Al¹¹⁺, 2p3p ¹P: a two-sided bound from the variance of an open-shell trial state

Electrons 1 and 2 move around a fixed nucleus of charge 13. Their distances from it are a and b, and from each other u, and ∇ acts on the coordinates of both. E is the lowest level with orbital angular momentum 1 and even parity whose spatial part is symmetric in 1 and 2. In units of 1/13 bohr and 169 hartree
  H = −∇²/2 + V, with V = −1/a − 1/b + 1/(13u).
The task is to bound E from both sides, without a basis set.

The configurations are |a − b| ≤ u ≤ a + b. The cosines of the triangle's angles at 1, 2 and the nucleus are c₁ = (a² + u² − b²)/(2au), c₂ = (b² + u² − a²)/(2bu) and c = (a² + b² − u²)/(2ab). The Cartesian coordinates x₁, y₁, x₂, y₂ are measured from the nucleus. States of this symmetry can be taken to be ψ = χ(F(a, b, u) − F(b, a, u)), where χ = x₁y₂ − y₁x₂. As ∇²χ = 0, ∇²(χf) = χΔf, where Δf = ∇²f + 2∇χ·∇f/χ. Then
  |∇a|² = 1, |∇b|² = 1, |∇u|² = 2, ∇a·∇b = 0, ∇a·∇u = c₁, ∇b·∇u = c₂, Δa = 4/a, Δb = 4/b, Δu = 8/u.
Hψ has the same form, with F replaced by VF − ΔF/2.

Let E₊ be the next level of this symmetry, or the start of its continuum if there is none. On these states (H − E)(H − E₊) ≥ 0, as no level lies between. For a trial state with ⟨H⟩ < E₊ and variance σ² = ⟨H²⟩ − ⟨H⟩², that gives
  ⟨H⟩ − σ²/(E₊ − ⟨H⟩) ≤ E ≤ ⟨H⟩ (Temple's inequality).
E₊ may be replaced by a proved lower bound that is still above ⟨H⟩, but not by a variational estimate, which is too high. So first bound E₊ from below.

Leaving out the repulsion can only lower each level. In what is left, K = −∇²/2 − 1/a − 1/b, the electrons move independently in hydrogen-like orbitals of energy −1/(2n²). Its lowest states of this symmetry are 2p3p, 2p4p, 2p5p and so on, so this alone gives E₊ ≥ −5/32 ≈ −0.156. From here on, proved bounds are rounded outwards at each step, starting from unrounded values. The final window comes from the printed bounds, as does its share of the binding energy, which is rounded up.

To keep part of the repulsion, use Bazley's projection. For orthonormal states |i⟩ and the matrix U with entries ⟨i|u|j⟩, Cauchy–Schwarz gives 1/u ≥ Σ|i⟩(U⁻¹)ᵢⱼ⟨j|. Take the N lowest states of K. Then H is above an operator that is K + U⁻¹/13 on their span, and K on the rest.
  state | level of K | its row of U, up to the diagonal
  2p3p | −13/72 | 13.7896
  2p4p | −5/32 | −3.4012, 23.7050
E₊ is at least the smaller of the N × N matrix's second eigenvalue and the first level of K that is left out.
  N | second eigenvalue | first level left out
  2 | −0.1529 | −0.1450
With the exact U, N = 2 proves E₊ ≥ −0.1529.

Now take F = P exp(−S), with S = αa + βb, where α < β, so that electron 1 is the outer one. Then
  VF − ΔF/2 = (WP + ∇S·∇P − ΔP/2) exp(−S), with W = V + ΔS/2 − |∇S|²/2 = (2α − 1)/a + (2β − 1)/b + 1/(13u) − α²/2 − β²/2.
The variance is the squared norm of (H − ⟨H⟩)ψ for a normalized ψ. Minimizing σ² itself can drift to the higher, more diffuse levels, where it is smaller. A large variational calculation, which is no part of the proof, puts E near e = −0.1744 (computed), so minimize ⟨(H − e)²⟩ = σ² + (⟨H⟩ − e)² instead.
Each round shows how much of the variance lies in a few regions, which are set from that calculation, but chooses its term by scanning a fixed list of 33 terms for P. Any that push α too low or above 0.94β are set aside. The best of the rest, one of the next four and a few drawn at random are shortlisted and optimized more precisely, and the best of them is kept. The tables leave out near-ties with it. For each state that is kept, P is optimized again after S is rounded. These rounds are only computed, and the last state is then treated rigorously.

The outer orbital has one radial node, so start with S = 0.315a + 0.5b and P = −5.4 + a.
Then ⟨H⟩ ≈ −0.1744207 and σ² ≈ 1.5×10⁻⁶. Temple's correction is about 1.5×10⁻⁶/0.022 ≈ 6.8×10⁻⁵.

Round 1. Of six regions, which may overlap, those with the most variance are:
  region | probability | share of σ²
  u < 8 | 7% | 51%
  max(a, b) < 8 | 6% | 28%
  c > 0.6 | 11% | 58%
Some shortlisted terms have these values of ∇S·∇g − Δg/2:
  g = u: −4/u + αc₁ + βc₂
  g = b²/(10 + a + b): −5/(10 + a + b) + 2βb/(10 + a + b) + 2b²/(a(10 + a + b)²) + 4b/(10 + a + b)² − αb²/(10 + a + b)² − βb²/(10 + a + b)² − 2b²/(10 + a + b)³
  g = ab: −2a/b − 2b/a + αb + βa
  g = u³: −18u + 3αu²c₁ + 3βu²c₂
With all the parameters optimized again for each shortlisted term:
  term | its coefficient | ⟨(H − e)²⟩
  au/(20 + u) | 0.11 | 1.80×10⁻⁷
  u | 0.032 | 2.55×10⁻⁷
  b²/(10 + a + b) | no gain (meaning under about 1%)
  ab | no gain
  u³ | 0.000050 | 8.83×10⁻⁷
Keep au/(20 + u). Rounded, S = 0.317a + 0.5b and P = −5.47 + a + 0.11au/(20 + u).
Then ⟨H⟩ ≈ −0.17442872 and σ² ≈ 1.8×10⁻⁷. Temple's correction is about 1.8×10⁻⁷/0.022 ≈ 8.2×10⁻⁶.

Round 2. Of six regions, which may overlap, those with the most variance are:
  region | probability | share of σ²
  u < 8 | 7% | 46%
  max(a, b) < 8 | 6% | 25%
  c > 0.6 | 10% | 50%
Some shortlisted terms have these values of ∇S·∇g − Δg/2:
  g = bu: −4b/u − 2u/b − c₂ + βu + αbc₁ + βbc₂
  g = b: β − 2/b
With all the parameters optimized again for each shortlisted term:
  term | its coefficient | ⟨(H − e)²⟩
  bu | 0.0046 | 3.22×10⁻⁸
  (a − b)²/(10 + a + b)² | −0.17 | 1.60×10⁻⁷
  b | 0.020 | 1.71×10⁻⁷
  u | −0.019 | 1.69×10⁻⁷
  b(a² + b² − u²)/(10 + a + b)³ | −2.6 | 7.15×10⁻⁸
  (a − b)/(20 + u) | 0.39 | 1.74×10⁻⁷
Keep bu. Rounded, S = 0.3174a + 0.505b and P = −5.32 + a + 0.11au/(20 + u) + 0.0045bu.
Then ⟨H⟩ ≈ −0.174429330 and σ² ≈ 3.2×10⁻⁸. Temple's correction is about 3.2×10⁻⁸/0.022 ≈ 1.5×10⁻⁶.

Round 3. Of six regions, which may overlap, those with the most variance are:
  region | probability | share of σ²
  u < 8 | 7% | 40%
  max(a, b) < 8 | 6% | 36%
  c > 0.6 | 10% | 38%
Some shortlisted terms have these values of ∇S·∇g − Δg/2:
  g = b²: 2βb − 5
  g = bu²: −10b − 2u²/b − 2uc₂ + βu² + 2αbuc₁ + 2βbuc₂
  g = abu: −4ab/u − 2au/b − 2bu/a − ac₂ − bc₁ + αbu + βau + αabc₁ + βabc₂
  g = b/(10 + a + b): −2/(b(10 + a + b)) + β/(10 + a + b) + 3/(10 + a + b)² + 2b/(a(10 + a + b)²) − αb/(10 + a + b)² − βb/(10 + a + b)² − 2b/(10 + a + b)³
  g = a³: 3αa² − 9a
With all the parameters optimized again for each shortlisted term:
  term | its coefficient | ⟨(H − e)²⟩
  b² | −0.0013 | 2.08×10⁻⁸
  bu² | −0.000034 | 2.90×10⁻⁸
  abu | −0.000027 | 3.12×10⁻⁸
  bu/(10 + a + b)² | 0.45 | 2.27×10⁻⁸
  b/(10 + a + b) | 0.28 | 1.96×10⁻⁸
  a³ | 0.00025 | 1.84×10⁻⁸
Keep a³. Rounded, S = 0.326a + 0.505b and P = −5.6 + a + 0.12au/(20 + u) + 0.005bu + 0.00025a³.
Then ⟨H⟩ ≈ −0.174429417 and σ² ≈ 1.8×10⁻⁸. Temple's correction is about 1.8×10⁻⁸/0.022 ≈ 8.2×10⁻⁷.
In one more round, ⟨(H − e)²⟩ falls below the search's tolerance, and the search stops without keeping that state.

For the last state kept, quadrature with rigorous error bounds gives ⟨H⟩ ≈ −0.1744294170 and σ² ≤ 1.81×10⁻⁸. Temple's correction is at most 1.81×10⁻⁸/0.0215 ≤ 8.42×10⁻⁷, which proves −0.174430260 ≤ E ≤ −0.174429417.

The window is 8.4×10⁻⁷ wide, at most 1.8×10⁻⁵ of the binding energy below the continuum for this symmetry at −0.125. For comparison, the large variational calculation gives E ≈ −0.174430 (computed).